The second heavy-hole miniband of a GaAs/AlGaAs superlattice with six layers in 10 nm

At zero in-plane momentum, a heavy hole's envelope u(z) has H = −(d/dz) p (d/dz) + V, with p = (38.1/m) meV nm² for a relative mass m. These model layers repeat without end:

layer | material | d (nm) | V (meV) | m
1 | Al0.3Ga0.7As | 0.8 | 150 | 0.38
2 | GaAs | 3 | 0 | 0.35
3 | Al0.3Ga0.7As | 1.2 | 150 | 0.38
4 | GaAs | 1.5 | 0 | 0.35
5 | Al0.3Ga0.7As | 1 | 150 | 0.38
6 | GaAs | 2.5 | 0 | 0.35

Enclose miniband 2 for all Bloch vectors, in meV.

All bounds are rounded outwards (lower ones down, upper ones up). Widths, gaps and percentages come from the printed bounds.

A free (Neumann) cut lets u jump, so it can only lower the levels. A hard (Dirichlet) one forces u = 0, and can only raise them. Neither leaves any dependence on the Bloch vector. Cutting all six interfaces leaves boxes with levels V + p(jπ/d)², from j = 0 if free and j = 1 if hard. Here p ≈ 100.263, 108.86, 100.263, 108.86, 100.263, 108.86 and pπ²/d² ≈ 1546, 119.4, 687.2, 477.5, 989.6, 171.9. Rounded outwards, the free levels start 0, 0, 0 and the hard ones 120, 172, 478.

Cutting through the middles of layers 1, 3 and 5 leaves three wells.

between layers | lowest free levels ≥ | lowest hard levels ≤
1 and 3 | 28.6, 131.3 | 68.6, 274.3
3 and 5 | 56.4 | 166.6
5 and 1 | 32.6, 162.6 | 93.8, 375.5

Sorted, these put miniband 2 in [32.6, 93.8] and miniband 3 above 56.4, which doesn't separate them.

Each level is certified by a count. A layer's solution with end values u and w gives ⟨H − E⟩ = a(u² + w²) − 2buw, where q = √(|E − V|/p), a = pq cot qd and b = pq/sin qd (hyperbolic if E < V). Adding these forms gives an exact Schur complement, a cyclic matrix in which neighbouring interfaces couple by −b (the last by +b if u is antiperiodic). So the levels below E number Σ ⌊qd/π⌋, over layers with E > V, plus that matrix's negative pivots (Wittrick–Williams).

By Floquet theory the bottom of miniband 2 is the second antiperiodic level. At E = 53.1, with p and q unrounded in the later columns:

layer | E − V | q | qd | a | b
1 | −96.9 | 0.9831 | 0.786 | 150.163 | 113.284
2 | 53.1 | 0.6984 | 2.095 | −43.984 | 87.834
3 | −96.9 | 0.9831 | 1.180 | 119.135 | 66.915
4 | 53.1 | 0.6984 | 1.048 | 43.851 | 87.768
5 | −96.9 | 0.9831 | 0.983 | 130.657 | 85.765
6 | 53.1 | 0.6984 | 1.746 | −13.463 | 77.211

From the interface before layer 1, the diagonal is 136.700, 106.179, 75.151, 162.986, 174.508, 117.194 and the corner entry 77.211. These rounded entries have pivots 137, 12.3, −552, 171, 129, 0.29, of the same signs as the exact ones, so the count is 0 + 1 = 1 and the bottom is above 53.1.

The top of miniband 2 is the second periodic level. At E = 64.9:

layer | E − V | q | qd | a | b
1 | −85.1 | 0.9213 | 0.737 | 147.24 | 114.66
2 | 64.9 | 0.7721 | 2.316 | −77.62 | 114.41
3 | −85.1 | 0.9213 | 1.106 | 115.11 | 68.68
4 | 64.9 | 0.7721 | 1.158 | 36.79 | 91.75
5 | −85.1 | 0.9213 | 0.921 | 127.14 | 87.37
6 | 64.9 | 0.7721 | 1.930 | −31.59 | 89.79

From the interface before layer 1, the diagonal is 115.65, 69.62, 37.49, 151.90, 163.93, 95.55 and the corner entry −89.79. These rounded entries have pivots 116, −44.1, 335, 138, 103, −0.60, of the same signs as the exact ones, so the count is 0 + 2 = 2 and the top is below 64.9.

Bisecting on the same count gives the levels for each choice of cut:

cut at | bottom ≥ | top ≤ | excess over the last row's width | time
every interface | 0 | 172 | 1373% | –
every barrier | 32.6 | 93.8 | 424% | 0.3 s
middle of layer 1 only | 39.5 | 65.7 | 124% | 91 ms on average
middle of layer 2 only | 41.5 | 91.4 | 327% | –
middle of layer 3 only | 53.1 | 66.6 | 16% | –
middle of layer 4 only | 52.7 | 65.8 | 12% | –
middle of layer 5 only | 52.5 | 74.9 | 92% | –
middle of layer 6 only | 47.0 | 88.6 | 256% | –
no cut | 53.14 | 64.82 | – | 46 ms

The free cut in layer 1 loses about 14 at the bottom. Adding γu² just after it and subtracting γu² just before it changes nothing in the uncut crystal, but makes the bound 51.93 at γ = −150, 53.14 at γ = −300 and 52.57 at γ = −600 meV nm. These γ are chosen from the uncut crystal's edge state, as about half, once and twice its p(du/dz)/u ≈ −300 there.

With no cut, the bottom is also at most 53.15 and the top at least 64.81, so the width lies in [11.66, 11.68]. Miniband 1 ends in [37.21, 37.22], so the gap below lies in [15.92, 15.94]. Miniband 3 starts in [92.21, 92.22], so the gap above lies in [27.39, 27.41].